A particle in a polyiamond of 25 triangles

·· ▲A ·· ▲B ▼C ▲D ·· ··
▲E ▼F ▲G ▼H ▲I ▼J ▲K ··
▼L ▲M ▼N ▲O ▼P ▲Q ▼R ▲S
▲T ▼U ▲V ▼W ▲X ▼Y ·· ··

These equilateral triangles of side 1 are joined along their common edges. Bound the lowest eigenvalue λ₁ of the continuum −∇² with hard walls. How fast do the bounds converge?

Bounds are rounded outwards (lower ones down, upper ones up), and the tabulated levels μ are rounded down. Gaps and errors come from the printed numbers.

The area is 25√3/4, so Faber–Krahn gives λ₁ ≥ 1.678. Along the three lattice directions, chord lengths ℓ are at most (4, 4, 4) in G, N and O; (4, 4, 3) in H, I, J, M, P and W; (4, 3, 3) in K, Q, R, U, V and X. Each chord costs at least π²/ℓ², |∇ψ|² is 2/3 of the three squared derivatives' sum, and no triangle, listed or not, has a smaller Σ1/ℓ² than the first, so λ₁ ≥ (2π²/3)(1/16 + 1/16 + 1/16) ≥ 1.233.

Crouzeix–Raviart functions are linear on each triangle and match only at edge midpoints. Their lowest level μ obeys μu = 16u − 4s, where s sums u over the other edges of an edge's two triangles. By Collatz–Wielandt, the largest s/u for any positive u on the 30 inner edges bounds μ from below:

edge | u | s | s/u ≤
AF | 25 | 29 + 59 = 88 | 3.520
BC | 17 | 46 + 14 = 60 | 3.530
BH | 46 | 17 + 73 + 74 = 164 | 3.566
CD | 14 | 17 + 31 = 48 | 3.429
DJ | 31 | 14 + 62 + 34 = 110 | 3.549
EF | 29 | 25 + 19 + 59 = 103 | 3.552
EL | 19 | 29 + 38 = 67 | 3.527
FG | 59 | 25 + 29 + 73 + 81 = 208 | 3.526
GH | 73 | 46 + 59 + 81 + 74 = 260 | 3.562
GN | 81 | 59 + 73 + 70 + 86 = 288 | 3.556
HI | 74 | 46 + 73 + 62 + 82 = 263 | 3.555
IJ | 62 | 31 + 74 + 82 + 34 = 221 | 3.565
IP | 82 | 74 + 62 + 86 + 70 = 292 | 3.561
JK | 34 | 31 + 62 + 28 = 121 | 3.559
KR | 28 | 34 + 44 + 21 = 99 | 3.536
LM | 38 | 19 + 70 + 45 = 134 | 3.527
MN | 70 | 81 + 38 + 45 + 86 = 250 | 3.572
MU | 45 | 38 + 70 + 21 + 30 = 159 | 3.534
NO | 86 | 81 + 70 + 86 + 69 = 306 | 3.559
OP | 86 | 82 + 86 + 69 + 70 = 307 | 3.570
OW | 69 | 86 + 86 + 38 + 36 = 246 | 3.566
PQ | 70 | 82 + 86 + 44 + 38 = 250 | 3.572
QR | 44 | 28 + 70 + 38 + 21 = 157 | 3.569
QY | 38 | 70 + 44 + 21 = 135 | 3.553
RS | 21 | 28 + 44 = 72 | 3.429
TU | 21 | 45 + 30 = 75 | 3.572
UV | 30 | 45 + 21 + 38 = 104 | 3.467
VW | 38 | 69 + 30 + 36 = 135 | 3.553
WX | 36 | 69 + 38 + 21 = 128 | 3.556
XY | 21 | 38 + 36 = 74 | 3.524

So μ ≥ 16 − 4×25/7 = 12/7, from MN, PQ and TU. Liu's bound 1/λ₁ ≤ 1/μ + (0.1893h)² allows for what such functions miss on triangles of side h. With h = 1 it gives λ₁ ≥ 1.615. From above, take a continuous piecewise linear ψ with these values on the lattice with h = 1/2, where dots lie on the wall:

         ·       ·   ·   ·
       ·   ·   ·   4   4   ·
     ·   3   ·   8  10   7   ·
   ·   5   9  13  16  14   8   ·
 ·   4  11  17  20  19  14   6   ·
   ·   7  15  19  20  16   9   3   ·
     ·   9  14  16  14   9   ·   ·   ·
   ·   3   7   9   9   6   ·
 ·   ·   ·   ·   ·   ·   ·

With Σψ² = 4911 and Σψψ′ = 12902 over neighbouring pairs, λ₁ ≤ 32(14733 − 12902)/(14733 + 12902) ≤ 2.121. On finer meshes, the same two methods give:

h | edges | μ | lower | upper | gap/upper | time
1/2 | 135 | 1.9024 | 1.8705 | 2.1121 | 11% | 8 ms
1/4 | 570 | 1.95224 | 1.94374 | 2.02591 | 4.1% | 20 ms
1/8 | 2340 | 1.9712735 | 1.96910 | 1.99859 | 1.5% | 30 ms
1/16 | 9480 | 1.978648 | 1.97810 | 1.98923 | 0.56% | 0.4 s (also bounding λ₂ to λ₅)

Given λ₂ ≥ 4.35 from the last mesh, Lehmann–Goerisch with 1749 quartic functions narrows this to 1.983588 ≤ λ₁ ≤ 1.983631.

Against λ₁ ≈ 1.98361, halving h divides the lower bound's error by 2.84, 2.75 and 2.63 in turn, and the upper bound's by 3.04, 2.82 and 2.67. The widest corner is 300°, where ψ grows as r^(3/5), so the factor should tend to 2^(6/5) = 2.30 rather than 4.